Zero-range trimers of two identical ⁷Li bosons and one ²³Na atom

Two identical ⁷Li bosons and one ²³Na atom are at rest in the continuum, with orbital angular momentum L = 0. Units are such that ħ²/2m = 1 and 7/23. The ⁷Li–²³Na and ⁷Li–⁷Li pairs have zero-range s-wave forces, which act only while the third particle's wave number q is below Λ = 1. The scattering length is a₁ = −20, −100, −1000, ∞, 1000, 100 or 20 for the first, with a₂ = 200. Enclose the trimers' energies E = −B.

Bounds and ranges are rounded outwards (lower ends down, upper ends up), with λ and each entry of Schur's maximum rounded up. Percentage excesses come from the printed bounds.

Counting levels. Below the dimer threshold, the number of levels under −B equals the number of eigenvalues above 1 of the Skorniakov–Ter-Martirosian kernel K(q, q′) on 0 < q < Λ (Birman–Schwinger). With k = ħ²/2m, a pair ij and its spectator l have kinetic energy κp² + νq², where κ = kᵢ + kⱼ and ν = kₗ + kᵢkⱼ/κ, and d(q) is the pair's inverse scattering amplitude. Passing a particle k from a pair κ to a pair κ′ contributes w/(π sin φ) times the Legendre function Q₀(z) = artanh(1/z), where sin φ = k/√(κκ′) and w counts the exchanges:
⁷Li–²³Na has κ = 30/23 and ν = 37/30, so d₁(q) = √(0.9456q² + (23/30)B) − 1/a₁;
⁷Li–⁷Li has κ = 2 and ν = 37/46, so d₂(q) = √((37/92)q² + (1/2)B) − 1/a₂;
w = 1 and sin φ ≈ 0.2333 give K₁₁ ≈ 1.364 Q₀[((30/23)q² + (30/23)q′² + B)/((14/23)qq′)]/√(d₁(q) d₁(q′));
w = √2 and sin φ ≈ 0.6191 give K₁₂ ≈ 0.7271 Q₀[(2q² + (30/23)q′² + B)/(2qq′)]/√(d₁(q) d₂(q′)).
K is symmetric, and its other blocks vanish. These decimals are rounded, and everything is calculated from the unrounded κ, ν and sin φ.

Scale invariance. At B = 1/a = 0 and without the cut-off, each block multiplies q^(is − 1/2) by 2w sinh(φs)/[s sin 2φ cosh(πs/2)], with q measured in units of √κ. At s = 0 these form the matrix [1.0380, 1.9420; 1.9420, 0], whose top eigenvalue is at most λ = 2.53. It falls to 1 at s₀ ∈ [1.04882, 1.04883], so when every a is infinite there is an Efimov tower, with energy ratios tending to exp(2π/s₀) ≈ 399.7. Since Q₀ is positive and falls as B grows, Schur's test rules out levels below −B if d(q) ≥ λq√(ν/κ) for all q < Λ. Take a₁ = ∞, where the threshold is at B ≈ 5.000×10⁻⁵. The worst q is Λ, so B ≤ max of κ(λΛ√(ν/κ) + 1/a)² − νΛ², that is of 6.67 and 4.38.

Sharper tests. A trace of K² or K⁴ below 1 also excludes levels. For two-sided bounds, K is interpolated at n Gauss points on each of about 5 panels (more at shallower depths). Analyticity bounds the error in the Hilbert–Schmidt norm by a δ ∝ 3⁻ⁿ, and no eigenvalue moves by more. For the lowest level:
test | B ≥ | B ≤ | its excess over the best lower bound | time
Schur's test | – | 6.67 | 11794% | <0.01 s
tr K² < 1 | – | 0.0992 | 77% | 0.06 s
tr K⁴ < 1 | – | 0.0628 | 12% | 0.06 s
n = 7, δ ≈ 0.11 | 0.031 | 0.098 | 75% | 0.07 s
n = 10, δ ≈ 0.0041 | 0.0549 | 0.0573 | 2.2% | 0.08 s
n = 14, δ ≈ 5.1×10⁻⁵ | 0.056063 | 0.056093 | 0.027% | 0.09 s
n = 19, δ ≈ 2.1×10⁻⁷ | 0.05607785 | 0.05607809 | 0.00043% | 0.1 s
At that level K's largest eigenvalues in size are about 1.000, −0.592, 0.191, −0.119 and 0.037; all but the 1 are slack in the traces. The leading eigenvector is 63% ⁷Li–²³Na and 37% ⁷Li–⁷Li. As the depth below threshold shrinks, the three highest eigenvalues rise (uncertified; the trace runs over all, unrounded):
depth | first | second | third | tr K²
6 | 0.0398 | 0.00015 | 8.1×10⁻⁷ | 0.002141
0.6 | 0.3652 | 0.0200 | 0.00132 | 0.1797
0.06 | 0.9826 | 0.1830 | 0.0351 | 1.352
0.006 | 1.477 | 0.4889 | 0.1522 | 3.321
0.0006 | 1.807 | 0.8245 | 0.3377 | 5.583
6×10⁻⁶ | 2.166 | 1.290 | 0.6574 | 9.814
6×10⁻⁸ | 2.239 | 1.375 | 0.7137 | 10.93

The spectrum, with n = 19 (14 for the last column) and up to five levels. Depths are measured from the threshold.
a₁ | threshold B | depths of the levels | any other is shallower than
−20 | 5.000×10⁻⁵ | [0.04123, 0.04124] | 5×10⁻⁹
−100 | 5.000×10⁻⁵ | [0.05285, 0.05286]; [4.588×10⁻⁵, 4.589×10⁻⁵] | 5×10⁻⁹
−1000 | 5.000×10⁻⁵ | [0.05570, 0.05571]; [0.0001475, 0.0001476] | 5×10⁻⁹
∞ | 5.000×10⁻⁵ | [0.05602, 0.05603]; [0.0001636, 0.0001637] | 5×10⁻⁹
1000 | 5.000×10⁻⁵ | [0.05635, 0.05636]; [0.0001809, 0.0001810] | 5×10⁻⁹
100 | 0.0001304 | [0.05922, 0.05923]; [0.0003116, 0.0003118] | 1×10⁻⁸
20 | 0.003261 | [0.07036, 0.07037]; [2.177×10⁻⁵, 2.178×10⁻⁵] | 3×10⁻⁷